Local energies of the quantum East model

Each site n ∈ ℤ has a spin ½, with Pauli matrices Xₙ, Yₙ, Zₙ, and

H = Σₙ [−Xₙ + ZₙXₙ₊₁ − 0.75 Zₙ].

Bound the ground-state energy per site, e, by Barta's inequality with Jastrow functions.

Bounds are rounded outwards (lower ones down, upper ones and ⟨H⟩ up), but a fraction's decimal after ≈ is rounded to the nearest. Gaps come from the printed bounds.

No off-diagonal element in the z basis is positive. The ground state is then nonnegative, so for any ψ > 0, e is an average of the local energy Hψ/ψ per site over configurations, and at least its minimum.

For ψ = 1 the local energy is −0.75 on the repeated pattern ↑, −1.25 on ↓, −1 on ↑↓, −11/12 on ↑↑↓, −13/12 on ↑↓↓ and −1.125 on ↑↓↓↓, and a search of all patterns finds nothing lower than −1.25.

For ψ = Πₙ u^((1/2) Zₙ), lowering Zₙ multiplies ψ by u⁻¹.

pattern | local energy | at u = 11/12
↑ | −0.75 | −0.7500
↓ | 0.75 − 2u | −1.0833
↑↓ | −u⁻¹ | −1.0909
↑↑↓ | −0.25 − (2/3)u⁻¹ | −0.9773
↑↓↓ | 0.25 − (2/3)(u⁻¹ + u) | −1.0884
↑↓↓↓ | 0.375 − 0.5u⁻¹ − u | −1.0871

Each piece of the local energy depends on at most two consecutive spins, so a configuration is a path through overlapping words, and the lowest is a cycle. The table shows a few, including the lowest from a search of them all, the pattern ↑↓, so e ≥ −12/11 ≈ −1.0909. In units of 1/132, the pieces that depend on a word's last spin and on none later add up to −99 on ↑↑, 99 on ↑↓, −387 on ↓↑, −143 on ↓↓. With V equal to 0 on ↑, −243 on ↓, adding V(word without its first spin) − V(word without its last) brings each to −144 or more.

A matrix-product state of bond dimension 16 gives e ≤ −1.039823. Each row below optimizes one factor for every product of z components of its type. The factors printed above were simplified, so a row of the same type can do better. A gap is the distance to −1.039823 as a fraction of |e| ≈ 1.039823.

products | factors | e ≥ | gap | some lowest patterns | ⟨H⟩ in ψ | time
one site | 1 | −1.089 | 4.7% | ↓, ↑↓ | −1.017 | 0.01 s
pairs, distance ≤ 1 | 2 | −1.089 | 4.7% | ↓, ↑↓, ↑↓↓ | −1.017 | 0.01 s
pairs, distance ≤ 2 | 3 | −1.060 | 1.9% | ↓, ↑↓, ↑↓↓↓ | −1.0304 | 0.01 s
pairs, distance ≤ 3 | 4 | −1.060 | 1.9% | ↓, ↑↓, ↑↓↓↓ | −1.0305 | 0.01 s
pairs, distance ≤ 4 | 5 | −1.060 | 1.9% | ↓, ↑↓, ↑↓↓↓ | −1.0300 | 0.02 s
pairs, distance ≤ 5 | 6 | −1.060 | 1.9% | ↓, ↑↓, ↑↑↓↑↓↑↓↓ | −1.0299 | 0.02 s
pairs, distance ≤ 6 | 7 | −1.060 | 1.9% | ↓, ↑↑↓↑↓↑↓↓, ↑↑↓↑↓↑↓↓↓ | not computed | 0.06 s
degree ≤ 4, distance ≤ 4 | 15 | −1.0416 | 0.17% | ↓, ↑↑↑↓, ↑↑↓↓↓ | −1.03959 | 0.1 s
degree ≤ 4, distance ≤ 5 | 26 | −1.0412 | 0.13% | ↓, ↑↓↓, ↑↑↑↓ | −1.03959 | 0.4 s

So local energies and that state give −1.0412 ≤ e ≤ −1.039823. The lower bound comes from the optimized factors of the row “degree ≤ 4, distance ≤ 5”, by a separate certificate that is not printed. For comparison, locally translation-invariant density matrices on six spins give e ≥ −1.039837 (0.2 s), a gap of 0.000014, which is 98 times narrower than the 0.001377 of local energies. Altogether, with those density matrices, −1.039837 ≤ e ≤ −1.039823.